Using the spin of an open shell in a 2-RDM bound: 7 electrons in 6 orbitals of the radical CN=C=[N]

The radical C₂H₃N₂ (SMILES CN=C=[N], with its heavy atoms numbered from the left). Bond lengths in Å: N2–C3 1.25; C3–N4 1.17. We keep 7 electrons in 6 localized ROHF/cc-pVDZ orbitals of the doublet, and freeze the other 22. Filled in the mean field: 1 = σ(C3–N4), 2 = sp(N4), 3 = π(N2–C3–N4). Half filled: 4 = p(N2) − p(N4). Empty: 5 = π*(C3–N4), 6 = σ*(C3–N4).

H = Σ h_pq E_pq + ½ Σ (pq|rs)(E_pq E_rs − δ_qr E_ps), where E_pq = a_p†a_q + b_p†b_q, and a and b annihilate up and down electrons. Our bounds are for this finite model, defined by these rounded integrals, with h_pq = h_qp, (pq|rs) = (qp|rs) = (rs|pq) and all others zero. Repulsion integrals under 12 were replaced by their mean field. All energies are in millihartree.
h11 = −4385, h22 = −3452, h33 = −3115, h44 = −2337, h55 = −2786, h66 = −2684, h12 = −154, h16 = 281, h26 = 106, h34 = 425, h35 = 135, h45 = −452
(11|11) = 854, (11|22) = 503, (11|33) = 541, (11|44) = 354, (11|55) = 556, (11|66) = 770, (22|22) = 764, (22|33) = 404, (22|44) = 290, (22|55) = 467, (22|66) = 535, (33|33) = 467, (33|44) = 371, (33|55) = 483, (33|66) = 526, (44|44) = 488, (44|55) = 386, (44|66) = 355, (55|55) = 523, (55|66) = 563, (66|66) = 754
(12|12) = 16, (13|13) = 68, (14|14) = 20, (15|15) = 28, (16|16) = 157, (23|23) = 26, (24|24) = 19, (25|25) = 52, (26|26) = 35, (34|34) = 102, (35|35) = 114, (36|36) = 30, (45|45) = 90, (56|56) = 47
(11|12) = −33, (11|16) = −51, (11|26) = −56, (11|34) = −123, (11|45) = 87, (22|12) = 25, (22|16) = −115, (22|26) = 55, (22|34) = −134, (22|35) = −113, (22|45) = 138, (33|26) = −35, (33|34) = −43, (33|35) = 30, (33|45) = 33, (44|26) = −19, (44|34) = 75, (44|35) = −16, (44|45) = −71, (55|26) = −29, (55|34) = −51, (55|35) = 15, (55|45) = 45, (66|12) = −25, (66|16) = −54, (66|26) = −40, (66|34) = −110, (66|45) = 89
(12|16) = −28, (12|35) = −28, (12|45) = 14, (13|14) = −35, (13|23) = 14, (13|24) = −16, (13|25) = −34, (13|56) = 51, (14|23) = −12, (14|25) = 20, (14|56) = −26, (15|23) = −16, (15|36) = 28, (15|46) = −13, (16|26) = −24, (16|34) = 48, (16|35) = 98, (16|45) = −56, (23|24) = −22, (23|25) = −34, (23|36) = −12, (24|25) = 31, (25|56) = −25, (26|35) = −25, (34|35) = 32, (34|45) = −88, (35|45) = −37, (36|46) = −13

How cheaply can we narrow the window on the energy E of the lowest doublet, and how much comes from its spin alone? The variational 2-RDM (two-electron reduced density matrix) lower bound, or bootstrap, is a semidefinite program. Its unknowns are the one- and two-body moments (expectation values), and it minimizes ⟨H⟩ under conditions that the true state meets. The moments that it finds, the minimizer, need not be those of any state. They can be taken real, and averaged over spin rotations and the changes of orbitals' signs that leave H unchanged. For an open shell, averaging over rotations makes the program smaller but the bound weaker. We start with the sum rules ⟨N⟩ = 7, ⟨E_pq N⟩ = 7⟨E_pq⟩ and ⟨S²⟩ = ¾, and with ⟨O†O⟩ ≥ 0 for every O that removes two electrons (the P condition), adds two (Q) or moves one (G). Our plan from the start is to take the state with Sz = S in place of the average over rotations. In the first step we compare that with some cheap conditions, and then we set a target for the gap. At each later step we try further conditions, going on to larger ones, up to a limit, if none gains much. We shortlist them by their results, and from that list keep the cheapest that meets the target, or else the cheapest that gains at least half as much as the best.

For orbital 1, say, α1 = a1†a1, β1 = b1†b1, α1′ = 1 − α1, n1 = E11, m1 = 2 − n1, q1 = n1 − 1, S1 is its spin, and s1 and d1 project on single and double occupation. A configuration lists the number of electrons in each orbital. The upper bound comes from a truncated configuration-interaction (CI) trial state, here CISD (up to two electrons moved from 222100), at −14756.43. Its main configurations, with their weights rounded down, are 222100 93.8%, 221110 3.3%, 220120 1.1%, 121111 0.37%, 221200 0.36%, 222010 0.18%. We build several such states with the help of full CI, which is affordable here, and pick one with a small error. Full CI also guides the search, by showing how much is left to gain. Numbers are computed in floating point unless they are called proved. Proved bounds are rounded outwards. Unproved energies and gains can be off by 1 in their last digit, as we round them so that they add up. Working uses the printed numbers, an expectation value given without working uses the unrounded moments, and a 0 may be a small number rounded.

Step 1. P, Q and G give −14767.79, which leaves a gap of 11.36. We show a few of the moments, rounded, in units of 10⁻⁴. We mostly pick ones that differ a lot from the trial state's, or that a test below depends on.
moment | meaning | trial state | minimizer
d5 | π*(C3–N4) doubly occupied | 132 | 226
d6 | σ*(C3–N4) doubly occupied | 22 | 52
q4 | excess electrons in orbital 4 | 26 | 83
S1·S4 | spin correlation of σ(C3–N4) and orbital 4 | −1 | 15
S4·S6 | spin correlation of orbital 4 and σ*(C3–N4) | −1 | 28
S5·S6 | spin correlation of π*(C3–N4) and σ*(C3–N4) | −20 | −33
E61² | a pair from σ(C3–N4) to σ*(C3–N4) | −810 | −1132
Against the trial state, the minimizer changes the terms of H that move no electrons by +13.8. Among the others, it saves most on moving a pair from σ(C3–N4) to σ*(C3–N4) (−5.1), then two electrons from σ(C3–N4) and π(N2–C3–N4) to π*(C3–N4) and σ*(C3–N4) (−4.9), then a pair from π(N2–C3–N4) to π*(C3–N4) (−4.2).

In this step we search separately for inequalities that involve the total spin, and reserve up to two numbered tests for them, even if other kinds of test promise more. To find the other numbered tests, we scan thousands of simple inequalities and equations at the minimizer, and pick a few that it breaks, favouring short ones with a large estimated gain.

(1) Let T = S1 + S2 + S6, the spin of σ(C3–N4), sp(N4) and σ*(C3–N4), and R = S − T. They must couple to spin ½, so T·S = ½(S² + T² − R²) is 0 if T² = 0, and otherwise has these ranges: T² = ¾, −¼ to ¾; T² = 2, −½ to 1; T² = 15/4, −¾ to 5/4. So T² − T·S ≥ 0.
⟨T·R⟩ = ⟨S1·S3 + S1·S4 + S1·S5 + S2·S3 + S2·S4 + S2·S5 + S3·S6 + S4·S6 + S5·S6⟩ = −23 + 15 + 23 + 9 + 14 + (−4) + 25 + 28 + (−33) = 54
With T·S = T² + T·R, ⟨T² − T·S⟩ = ⟨−T·R⟩ = −54, which is impossible. The trial state gives 20.8. Mixing in 54/74.8 ≈ 72% of the trial state would repair it, so alone it can close at most that much of the gap.

(2) The spin of σ*(C3–N4) can't pair fully with σ(C3–N4) and π*(C3–N4) at once. They have spin j ≤ 1, and its product with a spin ½ is at least −(j + 1)/2. So S6·(S1 + S5) ≥ −s6.
⟨s6 + S1·S6 + S5·S6⟩ = 45 + (−30) + (−33) = −18, which is impossible. The trial state gives 7.9. So alone it can close at most 18/25.9 ≈ 69% of the gap.

(3) X = α1′ + α4 + β6 − β1′ − α6 takes integer values, so X(X − 1) ≥ 0.
⟨½X(X − 1)⟩ = ⟨β1′ + α6 − α1′β1′ + α1′α4 − β1′α4 − α1′α6 + β1′α6 + α1′β6 − β1′β6 − α4α6 + α4β6 − α6β6⟩ = 68 + 74 − 39 + 31 − 41 − 65 + 44 + 44 − 65 − 50 + 31 − 52 = −20, which is impossible. The trial state gives 19.5.

Erdahl's T2 condition is ⟨O†O + OO†⟩ ≥ 0 for any sum O of products of a creator followed by two annihilators. The three-body terms cancel. T2′ extends T2 by letting each of its two squares add its own single annihilators, on any of the same orbitals, to O. Braces limit O to some orbitals. Three sets in braces give the orbitals for each of O's three factors. We can ask that a few orbitals have a positive reduced density matrix, with only the electron numbers and spins that the other orbitals can complete. Its higher moments are new unknowns, shared with any other condition on those orbitals.
A condition's cost is its number of Lagrange multipliers: one for an equation or inequality, and r(r + 1)/2 for each spin block with r rows, which makes 2034 for P, Q and G. Its least eigenvalue is that of its matrix at the current minimizer, in the moments' units, with a row for each distinct product of operators. Its gain is the rise in the bound when we add it and solve again. A density matrix has a row for each allowed state. Higher moments are chosen to make the least eigenvalue as large as possible, even where kept conditions share them.
Instead of averaging over rotations, we can take the member |ψ⟩ of the multiplet with Sz = S. Its up and down moments are then separate unknowns, the sum rules say that N↑ − 4, N↓ − 3 and S₊ = Σ a_p†b_p annihilate it, and each block has one change in Sz instead of one spin.
To search for good orbitals for a type of condition, we estimate the gains of many choices, solve with up to three of the most promising, and list the best. Other candidates may just take the orbitals of a numbered test. In all we solve with 14 conditions, and list 9.
condition | cost | least eigenvalue | gain
(1) alone | 1 | – | 0.37
(2) alone | 1 | – | 0.16
(2) for every choice of orbitals | 60 | – | 0.16
T2′ on {3,6} | 81 | −15 | 0.10
density matrix of {3,4,5} | 104 | −6.0 | 1.88
density matrix of {1,4,6} | 104 | −2.7 | 0.61
density matrices of {1,4,6}, {1,5,6} and {3,4,5} | 312 | −6.0 | 4.12
T2 on {1,6}†{4,5}{1,3,4,5,6} | 633 | −47 | 2.75
P, Q and G for Sz = S | 5772 | – | 6.28
Taking Sz = S gains most in this table, but we put a low cap on the others' cost. Adding all of T1 instead, as defined below, would gain 7.29 at a cost of 2695. As planned, we take Sz = S from now on, and the gap falls to 5.08. We set a target of 1.5.

Step 2.
moment | meaning | trial state | minimizer
d6 | σ*(C3–N4) doubly occupied | 22 | 41
n5 | electrons in π*(C3–N4) | 686 | 763
n5n6 | electrons in π*(C3–N4) times electrons in σ*(C3–N4) | 49 | 122
α4 − β4 | spin density of orbital 4 | 9459 | 9384
α5 − β5 | spin density of π*(C3–N4) | 265 | 300

T1 is like T2, but for products of three annihilators. The negative eigenvalues of the whole T1 matrix, over spin orbitals, add up to −577 in those units, with most weight on products of the orbitals 136 (9%), 156 (7%), 126 (7%) and 345 (7%). Those of T2 add up to −2945, led by 5†16 (3%), 5†36 (3%), 6†56 (3%) and 6†16 (2%).

(4) In a doublet, the spins of orbital 4 and π*(C3–N4) are correlated equally along every axis, since S4·S5 − 3 S4z S5z has spin 2, which can't couple ½ to ½.
⟨S4·S5 − 3 S4z S5z⟩ = ⟨−½ α4α5 + ½ β4α5 + ½ α4β5 − a4†b5†b4a5 − ½ β4β5⟩ = −½(246) + ½(269) + ½(211) − 126 − ½(23) = −20.5, which is impossible.

(5) The spin of π(N2–C3–N4) can couple to σ*(C3–N4) only while that holds one electron, and S3·S6 is −¾ in a singlet and ¼ in a triplet. So S3·S6 ≤ ¼ s6.
⟨¼ s6 − S3·S6⟩ = ¼(41) − 17 = −6.75, which is impossible. The trial state gives 2.9. So alone it can close at most 6.75/9.65 ≈ 70% of the gap.

(6) X = α1′ + β5 − α6 takes integer values, so X(X − 1) ≥ 0.
⟨½X(X − 1)⟩ = ⟨α6 + α1′β5 − α1′α6 − β5α6⟩ = 60 + 20 − 48 − 39 = −7, which is impossible. The trial state gives 7.5. So alone it can close at most 7/14.5 ≈ 48% of the gap.

Spin-resolved P, Q and G count only the part of O|ψ⟩ whose spin equals its Sz = M ≥ 0. With O′ = [S₊, O] and O″ = [S₊, O′], its squared norm is ⟨O†O⟩ − ⟨O′†O′⟩/(2M + 2) + ⟨O″†O″⟩/(2(2M + 2)(2M + 3)). The quadrupole sum rules say that all two-body operators of spin 2 have zero expectation in a doublet.
We solve with 15 conditions, and list 12.
condition | cost | least eigenvalue | gain
(5) alone | 1 | – | 0.06
(6) alone | 1 | – | 0.04
(5) for every choice of orbitals | 30 | – | 0.06
T1 on {1,2,6} | 92 | −5.2 | 0.10
T2 on {3,6} | 116 | −4.7 | 0.01
quadrupole sum rules | 120 | – | 0.56
T2 on {6}†{3,4}{4,5} | 122 | −15 | 0.12
density matrix of {1,5,6} | 218 | – | 0.30
density matrices of {1,2,6}, {1,5,6} and {3,4,5} | 654 | – | 0.83
spin-resolved P | 786 | −37 | 0.15
spin-resolved Q | 786 | −26 | 0.26
spin-resolved G | 3294 | −47 | 0.86
We keep the quadrupole sum rules, and the gap falls to 4.52.

Step 3.
moment | meaning | trial state | minimizer
n5 | electrons in π*(C3–N4) | 686 | 762
m3n5 | holes in π(N2–C3–N4) times electrons in π*(C3–N4) | 859 | 952
α3 − β3 | spin density of π(N2–C3–N4) | 271 | 301
α4 − β4 | spin density of orbital 4 | 9459 | 9386
E61² | a pair from σ(C3–N4) to σ*(C3–N4) | −810 | −1049

The negative eigenvalues of T1 add up to −432, led by 156 (9%), 145 (7%), 126 (7%) and 136 (7%). Those of T2 add up to −2236, led by 5†16 (3%), 6†45 (3%), 6†16 (3%) and 6†56 (3%).

(7) This tests the amplitude for moving two electrons from σ(C3–N4) and sp(N4) to orbital 4 and π*(C3–N4) with the T1 operators u = b3b4b5, v = b1b4b6, w = b1b5b6 and x = b1b2b3, writing (u,v) for ⟨u†v + vu†⟩.
(u,u) = ⟨β3β4β5 + β3′β4′β5′⟩ = ⟨β3′ − β3′β4 − β3′β5 + β4β5⟩ = 522 − 315 − 211 + 8 = 4
(v,v) = ⟨β1β4β6 + β1′β4′β6′⟩ = ⟨β1′ − β1′β4 − β1′β6 + β4β6⟩ = 57 − 17 − 55 + 16 = 1
(w,w) = ⟨β1β5β6 + β1′β5′β6′⟩ = ⟨β1′ − β1′β5 − β1′β6 + β5β6⟩ = 57 − 21 − 55 + 23 = 4
(x,x) = ⟨β1β2β3 + β1′β2′β3′⟩ = ⟨1 − β1′ − β2′ − β3′ + β1′β2′ + β1′β3′ + β2′β3′⟩ = 10000 − 57 − 44 − 522 + 20 + 16 + 11 = 9424
(u,v) = ⟨b1†b6†b5b3⟩ = −3
(u,w) = ⟨−b1†b6†b4b3⟩ = 3
(u,x) = ⟨b4†b5†b2b1⟩ = −248
(v,w) = ⟨−b5†b4β1′ + b5†b4β6⟩ = −2 + (−3) = −5
(v,x) = ⟨b4†b6†b3b2⟩ = −17
(w,x) = ⟨b5†b6†b3b2⟩ = −175
For O = 20u + 18v + 16w + x, (O,O) = 400(4) + 324(1) + 256(4) + 9424 + 720(−3) + 640(3) + 40(−248) + 576(−5) + 36(−17) + 32(−175) = −6880, which is impossible. The trial state gives 3187. So alone it can close at most 6880/10067 ≈ 68% of the gap.

We solve with 14 conditions, and list 10.
condition | cost | least eigenvalue | gain
(7) alone | 1 | – | 0.13
(7) with any coefficients | 10 | −8.0 | 0.21
T1 on {1,2,6} | 92 | −4.8 | 0.07
T2 on {1,2} | 116 | 0.13 | 0.00
T2′ on {1,5} | 216 | −0.61 | 0.00
T2 on {1,6}†{3,4}{4,5} | 462 | −15 | 0.31
density matrices of {1,2,5}, {1,2,6} and {1,5,6} | 654 | – | 0.50
spin-resolved Q | 786 | −8.0 | 0.20
spin-resolved P | 786 | −4.6 | 0.01
spin-resolved G | 3294 | −15 | 0.82
We keep the density matrices of {1,2,5}, {1,2,6} and {1,5,6}, and the gap falls to 4.02.

Step 4.
moment | meaning | trial state | minimizer
n5 | electrons in π*(C3–N4) | 686 | 752
m1n6 | holes in σ(C3–N4) times electrons in σ*(C3–N4) | 121 | 165
α3 − β3 | spin density of π(N2–C3–N4) | 271 | 298
α4 − β4 | spin density of orbital 4 | 9459 | 9393
E61² | a pair from σ(C3–N4) to σ*(C3–N4) | −810 | −1003
Against the trial state, the minimizer changes the terms of H that move no electrons by +8.2. Among the others, it saves most on moving a pair from σ(C3–N4) to σ*(C3–N4) (−3.0), then an electron from π(N2–C3–N4) to π*(C3–N4) (−2.2), then a pair from π(N2–C3–N4) to π*(C3–N4) (−0.9).

The negative eigenvalues of T1 add up to −345, led by 136 (8%), 345 (7%), 156 (7%) and 126 (7%). Those of T2 add up to −1707, led by 5†16 (4%), 5†36 (3%), 6†45 (3%) and 3†15 (3%).

(8) This tests the amplitude for moving two electrons from σ(C3–N4) and sp(N4) to π(N2–C3–N4) and π*(C3–N4) with the T1 operators u = b1b2b6, v = b2b3b5, w = b1b3b5 and x = b3b5b6.
(u,u) = ⟨β1β2β6 + β1′β2′β6′⟩ = ⟨β6 + β1′β2′ − β1′β6 − β2′β6⟩ = 61 + 12 − 52 − 17 = 4
(v,v) = ⟨β2β3β5 + β2′β3′β5′⟩ = ⟨β5 + β2′β3′ − β2′β5 − β3′β5⟩ = 231 + 11 − 29 − 209 = 4
(w,w) = ⟨β1β3β5 + β1′β3′β5′⟩ = ⟨β5 + β1′β3′ − β1′β5 − β3′β5⟩ = 231 + 18 − 19 − 209 = 21
(x,x) = ⟨β3β5β6 + β3′β5′β6′⟩ = ⟨β3′ − β3′β5 − β3′β6 + β5β6⟩ = 517 − 209 − 24 + 17 = 301
(u,v) = ⟨−b1†b6†b5b3⟩ = 5
(u,w) = ⟨b2†b6†b5b3⟩ = 8
(u,x) = ⟨b3†b5†b2b1⟩ = 31
(v,w) = ⟨−b2†b1β3′ + b2†b1β5⟩ = −5 + 6 = 1
(v,x) = ⟨−b6†b2β3′ + b6†b2β5⟩ = −16 + 8 = −8
(w,x) = ⟨−b6†b1β3′ + b6†b1β5⟩ = −(−18) + (−12) = 6
For O = 9u − 6v − 2w − x, (O,O) = 81(4) + 36(4) + 4(21) + 301 − 108(5) − 36(8) − 18(31) + 24(1) + 12(−8) + 4(6) = −581, which is impossible. The trial state gives 224. So alone it can close at most 581/805 ≈ 72% of the gap.

We solve with 30 conditions, and list 12. From a long list like this one we also drop some at random, but never the best of all.
condition | cost | least eigenvalue | gain
(8) alone | 1 | – | 0.08
(8) with any coefficients | 10 | −4.7 | 0.09
T1 on {3,4,5} | 92 | −2.5 | 0.02
T2 on {1,6}†{4,5}{4,5} | 116 | −4.8 | 0.01
T2 on {1,2} | 116 | 7.3 | 0.00
density matrices of {1,3,6}, {3,4,5} and {4,5,6} | 654 | – | 0.18
spin-resolved Q | 786 | −9.2 | 0.21
spin-resolved P | 786 | −6.2 | 0.03
T1 on {1,2,3,5,6} | 2660 | −9.9 | 0.70
spin-resolved G | 3294 | −13 | 0.73
all of T1 | 8610 | −16 | 2.15
T2 on {1,3,4,5,6}†{1,3,5}{4,5,6} | 17390 | −17 | 0.77
We keep all of T1, and the gap falls to 1.87.

Step 5.
moment | meaning | trial state | minimizer
m3 | holes in π(N2–C3–N4) | 672 | 710
n5 | electrons in π*(C3–N4) | 686 | 726
α3 − β3 | spin density of π(N2–C3–N4) | 271 | 294
α4 − β4 | spin density of orbital 4 | 9459 | 9417
E61² | a pair from σ(C3–N4) to σ*(C3–N4) | −810 | −914

The negative eigenvalues of T2 add up to −183, led by 5†16 (5%), 5†36 (4%), 6†16 (4%) and 6†56 (3%).

condition | cost | least eigenvalue | gain
spin-resolved Q | 786 | −0.82 | 0.01
spin-resolved P | 786 | −0.05 | 0.00
density matrices of {1,2,3}, {1,2,4}, {1,3,4} and {1,3,5} | 872 | – | 0.00
spin-resolved G | 3294 | −2.8 | 0.10
T2 on {1,2,4,5} | 8432 | −0.01 | 0.00
T2 on {1,2,3,5,6}†{1,6}{1,2,3,5,6} | 14600 | −1.5 | 0.03
T2 on {1,3,4,5,6}†{1,3,5}{4,5,6} | 17390 | 0.43 | 0.00
T2 on {1,2,3,5,6} | 33350 | −2.0 | 0.08
T2 on {1,2,3,4,5,6}†{1,3,5,6}{1,2,3,5,6} | 45480 | −2.7 | 0.19
The last addition has cut the gain of T2 on {1,3,4,5,6}†{1,3,5}{4,5,6} from 0.77 to 0.00. We keep spin-resolved G, and the gap falls to 1.77.

Step 6.
moment | meaning | trial state | minimizer
m3 | holes in π(N2–C3–N4) | 672 | 710
n5 | electrons in π*(C3–N4) | 686 | 724
α3 − β3 | spin density of π(N2–C3–N4) | 271 | 293
α4 − β4 | spin density of orbital 4 | 9459 | 9416
E61² | a pair from σ(C3–N4) to σ*(C3–N4) | −810 | −912

The negative eigenvalues of T2 add up to −132, led by 5†16 (5%), 5†36 (4%), 6†16 (4%) and 6†56 (4%).

condition | cost | least eigenvalue | gain
spin-resolved Q | 786 | −0.37 | 0.01
spin-resolved P | 786 | −0.02 | 0.00
density matrices of {1,2,3}, {1,2,4}, {1,3,4} and {1,3,5} | 872 | – | 0.00
T2 on {1,2,3,4,5}†{1,3,6}{1,2,3,4,5,6} | 41880 | −2.0 | 0.14
T2 on {1,2,3,4,5,6}†{1,3,5,6}{1,2,3,5,6} | 45480 | −1.8 | 0.12
We keep T2 on {1,2,3,4,5}†{1,3,6}{1,2,3,4,5,6}, and the gap falls to 1.63.

We stop here, at our limit of six steps.

The bound falls short of the target. All three spin-resolved conditions and the quadrupole sum rules, in place of our additions, would leave 3.63. Leaving out each addition in turn would lose 0.05, 0.00, 0.26, 0.05 and 0.14. For comparison, P, Q and G for Sz = S would leave 1.96 with all of T1 at a cost of 8610, or 1.06 with all of T2′ at a cost of 109632.

For the conditions that we kept, the Lagrange multipliers write H as a constant plus terms with nonnegative expectation values (a sum-of-squares certificate, too long to print). Rounding them and the trial state, checking in exact arithmetic and rounding the result outwards proves −14758.07 ≤ E ≤ −14756.43.
Evaluating the certificate in the trial state shows where the remaining gap is, rounded so as to add up: 0.07 in P, 0.12 in Q, 0.07 in G, 0.22 in all of T1, 0.89 in spin-resolved G and 0.26 in T2 on {1,2,3,4,5}†{1,3,6}{1,2,3,4,5,6}. The other conditions have under 0.01 each. Full CI gives −14757.44, so 1.01 of the gap is the trial state's own error.